Is there a complete gap above band 1 of a centred rectangular lattice with plane group cm?

An atom in the infinite continuum has H = −∇² + V with

V = 2.5 cos x sin y − sin 2y.

The coordinates are the phases bᵢ·r of the conventional cell's reciprocal basis, so ∇² = ∂x² + 2∂y², with energies in units of ħ²b₁²/2m. Reciprocal vectors G = (h, j) have integer entries with h + j even, and |G|² = h² + 2j². Bound Δ = min E₂(k) − max E₁(k), over the whole Brillouin zone of the primitive cell.

Bounds are rounded outwards (lower ones down, upper ones up), and squared distances are rounded up. Percentages and bounds on Δ come from the printed numbers, unless marked “before rounding” or “by slope”.

Term by term V ≥ −(2.5×1 + 1×1) = −3.5, and subdividing the cell proves V ≥ v = −3.04. Treated as separate oscillators (uncertified), the wells give Δ ≈ 2.1.

well at (in units of π) | per primitive cell | V | curvatures κ | quanta √(2κ) | lowest level
(0, 1.35) | 1 | −3.04 | 2.22, 11.0 | 2.11, 4.69 | 0.36

Symmetry and time reversal leave 1/4 of the zone, a quadrilateral with corners Γ = (0, 0), (1, 0), (1, 1/4) and (0, 3/4), where |k|² ≤ 9/8. Plane waves up to a cutoff give upper bounds. On the rest H(k) ≥ d(G) = (|G| − |k|max)² − 3.04. If every d exceeds 2.2, subtracting Σ V|G⟩⟨G|V/(d − 2.2) over them (Schur) gives a lower matrix, whose levels below 2.2 are lower bounds at every k. Where a coarse search puts the edges, the two matrices give:

G² up to | waves | least d | E₁ at (1, 0) | E₂ at (1, 0)
8 | 9 | (√11 − 1.06)² − 3.04 ≈ 2.1 | ≤ 0.012, no lower bound | ≤ 0.898, no lower bound
19 | 23 | (√24 − 1.06)² − 3.04 ≈ 11.7 | [−0.0782, −0.0769] | [0.7788, 0.7805]
44 | 51 | (√48 − 1.06)² − 3.04 ≈ 31.4 | [−0.077616, −0.077610] | [0.779545, 0.779548]

With 51 waves, the symmetry points and corners show that Δ ≤ 0.78 + 0.078 = 0.858:

k | levels for V = 0 | E₁ | E₂
Γ | 0, 3 (×4) | [−0.563, −0.562] | [2.142, 2.143]
(1/2, 1/2) | 3/4 (×2) | [−0.285, −0.284] | [0.944, 0.945]
(1, 0) | 1 (×2) | [−0.078, −0.077] | [0.779, 0.780]
(1, 1/4) | 9/8 (×3) | [−0.131, −0.130] | [0.893, 0.894]

In between, use that H(k) − |k|² is affine in k. Cut the domain into six cells and freeze the lowest state of each centre. Its energy is at least E₁ and convex in k, so the corners prove E₁ ≤ 0.118:

corners | top Ritz value there
Γ, (1/2, 0), (1/2, 1/8) | −0.529, −0.368, −0.346
Γ, (1/2, 1/8), (1/2, 1/2) | −0.466, −0.353, −0.044
Γ, (1/2, 1/2), (0, 3/4) | −0.311, −0.129, 0.118
(1/2, 0), (1, 0), (1/2, 1/8) | −0.353, 0.116, −0.339
(1/2, 1/8), (1, 0), (1, 1/4) | −0.211, 0.023, −0.001
(1/2, 1/8), (1, 1/4), (1/2, 1/2) | −0.233, 0.029, −0.209

For E₂, cut the domain afresh, and in each cell add to the lower matrix a large multiple of the projector on the centre's lowest state. That has rank one, so the least eigenvalue μ is still at most E₂. For any point c, μ − |k − c|² is concave in k, so its least value at the corners bounds the whole cell. With rounded entries this gives E₂ ≥ 0.601:

corners | μ there | c | squared distance to c | least difference
Γ, (1/2, 0), (1/2, 1/8) | 2.114, 1.310, 1.242 | (1/2, 1/8) | 0.282, 0.032, 0 | 1.242
Γ, (1/2, 1/2), (0, 3/4) | 2.111, 0.794, 0.880 | (0.31, 0.6) | 0.817, 0.057, 0.142 | 0.737
Γ, (1, 1/4), (1/2, 1/2) | 2.005, 0.619, 0.841 | (0.9, 0.3) | 0.990, 0.015, 0.240 | 0.601
(1/2, 0), (3/4, 1/16), (1/2, 1/8) | 1.313, 0.930, 1.256 | (3/4, 1/16) | 0.071, 0, 0.071 | 0.930
(1/2, 0), (1, 0), (3/4, 1/16) | 1.256, 0.650, 0.953 | (1, 0) | 0.250, 0, 0.071 | 0.650
(1/2, 1/8), (1, 0), (1, 1/4) | 1.112, 0.713, 0.812 | (1, 0.03) | 0.269, 0.002, 0.097 | 0.711

Conversely, E₁ ≥ −0.0776155 at (1, 0) and E₂ ≤ 0.7795475 there too, so Δ ≤ 0.8571630. The slack is the distance to that, as a share of its size. Now bisect the worst cell repeatedly, each half keeping its parent's bound if that is better. Here the corner values and distances aren't rounded. For comparison, the last column uses only that √(E + 3.04) has slope at most 1 in k, with at least as many cells.

cells | max E₁ ≤ | min E₂ ≥ | Δ ≥ | slack | time | Δ ≥, by slope
2 + 2 | 0.261 | 0.325 | 0.064 | 93% | 14 ms | −3.692
6 + 6 | 0.118 | 0.603 | 0.485 | 43% | 56 ms | −2.053
24 + 24 | −0.049 | 0.774 | 0.823 | 4.0% | 0.2 s | −0.436
100 + 100 | −0.0776105 | 0.7795459 | 0.8571564 | 0.00077% | 1.0 s | 0.438

So 0.8571564 ≤ Δ ≤ 0.8571630, and the gap is complete. Before rounding, the cutoff's uncertainty in the two levels behind the upper bound makes up 97% of this interval. Discarding the cells whose bounds rule them out puts the maximum within 0.0092 of (1, 0) and the minimum within 0.0028 of (1, 0), up to symmetry. The oscillator estimate is about 2.4 times the gap.

The same proof at other depths gives:

V scaled by | max E₁ | min E₂ | Δ
0.25 | [0.908, 0.910] | [0.877, 0.879] | [−0.033, −0.029]
0.5 | [0.639, 0.640] | [0.945, 0.946] | [0.305, 0.307]
0.75 | [0.302, 0.303] | [0.876, 0.877] | [0.573, 0.575]
1 | [−0.0776155, −0.0776105] | [0.7795459, 0.7795475] | [0.8571564, 0.8571630]

The gap opens between 0.25 and 0.5 times this depth.